29 particles with the Coulomb repulsion 1/r in a periodic 2D cell

29 identical classical particles lie in a periodic cell of area 29, which is a square. They and their images interact by v(r) = 1/r, in a uniform neutralizing background. Enclose e₀, the least value of the energy per particle e.

Bounds, including those on the frustration, are rounded outwards (lower ones down, upper ones up) after allowing for numerical error, which can move even a round value. Gaps come from the printed bounds.

The edges are 5.385, 5.385, and the wave exp(2πik·x) with indices (n₁ n₂) has k² = q/29, where q = n₁² + n₂². Take Ewald's split v = s + w with s = erfc(√π r)/r, and let a hat denote the Fourier transform. Then e = b + ½ Σ s(r) + ½ Σ m ŵ(k). The first sum is over a particle's partners and images, averaged over particles, and the second over k ≠ 0, with m = |Σ exp(2πik·x)|²/841. The constant is b = [−ŝ(0) − w(0)]/2 = −2. Both sums are nonnegative, so e₀ ≥ −2.0001.

A Bravais lattice fits if its reciprocal basis has integer indices with determinant ±29. The best found are:
basis | q | first three r (partners) | ½ Σ s | ½ Σ m ŵ | e, at most
(2 −5) (5 2) | 29, 29 | 1 (4), 1.414 (4), 2 (4) | 0.024934 | 0.024934 | −1.95013
(1 5) (6 1) | 26, 37 | 0.947 (2), 1.13 (2), 1.189 (2) | 0.0252 | 0.0252 | −1.9496
(4 3) (3 −5) | 25, 34 | 0.928 (2), 1.083 (2), 1.352 (2) | 0.0283 | 0.0283 | −1.9434
(1 4) (7 −1) | 17, 50 | 0.766 (2), 1.313 (2), 1.45 (2) | 0.073 | 0.073 | −1.854
The best of 304 numerical descents is lower by 0.00524. A particle's nearest partners average 0.55 at 0.95, 0.55 at 1.01–1.02, 0.28 at 1.04, 3.66 at 1.06–1.11, 0.28 at 1.15 and 0.28 at 1.23, and its verified energy gives e₀ ≤ −1.95537.

Following Delsarte and Yudin, move a function g(x) = Σ g_k cos(2πk·x)/29 from the first sum to the second. Both stay nonnegative if g lies below s summed over images and g_k ≥ −ŵ(k), and the bound rises by [g₀ − g(0)]/2. Linear programs find g, and Taylor bounds on boxes prove the inequality. Gaps are relative to the 0.0446 between b and the upper bound. Unused waves have g_k = 0, so their ½ Σ m ŵ is dropped, which is listed for the best trial on the same scale. The relaxed (dual) optimum can give an unused wave an impossible m ≤ −0.002, and the first with k² < 5.5 is named.
q up to | waves | lower bound | gap | dropped | violated | seconds
9 | 28 | −1.9971 | 94% | 49% | m(3 1) = −0.39 | 0.1
18 | 60 | −1.9846 | 66% | 47% | m(4 2) = −0.30 | 0.2
32 | 100 | −1.9803 | 56% | 11% | m(5 4) = −0.14 | 0.4
64 | 196 | −1.96042 | 11% | under 0.1% | m(7 4) = −0.17 | 0.3
97 | 300 | −1.95977 | 9.9% | under 0.1% | m(7 7) = −0.026 | 0.7
146 | 464 | −1.95975 | 9.8% | under 0.1% | m(12 2) = −0.036 | 0.9
So −1.95975 ≤ e₀ ≤ −1.95537.

Some waves of the best certificate, with m averaged over those related by symmetry (uncertified; 0 means zero within the solvers' tolerance):
indices | number | q | k | ŵ | ŵ + g_k | m, relaxed | m, trial
(1 0) | 4 | 1 | 0.186 | 3.46 | 3.46 | 0 | 3×10⁻⁶
(1 1) | 4 | 2 | 0.263 | 1.94 | 1.94 | 0 | 2×10⁻⁵
(2 0) | 4 | 4 | 0.371 | 0.947 | 0.936 | 0 | 4×10⁻⁸
(2 2) | 4 | 8 | 0.525 | 0.358 | 0.331 | 0 | 0.00069
(4 0) | 4 | 16 | 0.743 | 0.0843 | 0.0546 | 0 | 1×10⁻¹⁰
(4 1) | 8 | 17 | 0.766 | 0.0718 | 0.0430 | 0 | 2×10⁻⁸
(3 3) | 4 | 18 | 0.788 | 0.0613 | 0.0328 | 0 | 0.0067
(4 2) | 8 | 20 | 0.830 | 0.0450 | 0.0192 | 0 | 2×10⁻⁵
(4 3) | 8 | 25 | 0.928 | 0.0215 | 0.0034 | 0 | 0.0068
(5 0) | 4 | 25 | 0.928 | 0.0215 | 0.0026 | 0 | 1×10⁻⁹
(5 1) | 8 | 26 | 0.947 | 0.0186 | 0.0017 | 0 | 0.00033
(5 2) | 8 | 29 | 1.000 | 0.0122 | 0 | 0.11 | 0.15
(4 4) | 4 | 32 | 1.050 | 0.00805 | 0 | 0.14 | 0.52
(5 3) | 8 | 34 | 1.083 | 0.00614 | 0 | 0.34 | 0.045
(6 0) | 4 | 36 | 1.114 | 0.00469 | 0 | 0.42 | 0.0011
(6 1) | 8 | 37 | 1.130 | 0.00410 | 0 | 0.036 | 0.21
(6 2) | 8 | 40 | 1.174 | 0.00276 | 0.0011 | 0 | 0.028
(5 4) | 8 | 41 | 1.189 | 0.00242 | 0.0014 | 0 | 0.00090
(6 3) | 8 | 45 | 1.246 | 0.00144 | 0.0022 | 0 | 4×10⁻⁵
(7 0) | 4 | 49 | 1.300 | 0.000862 | 0.0027 | 0 | 0.0026
(5 5) | 4 | 50 | 1.313 | 0.000759 | 0.0021 | 0 | 0.0058
Over all waves, and from unrounded values, the trial's ½ Σ (ŵ + g_k) m is 54% of the gap, with 10% from (2 2), and its pairs' s − g is the rest.

The infinite triangular crystal has e = −1.960516. This cell provably frustrates it, by between 0.00076 and 0.0052 per particle.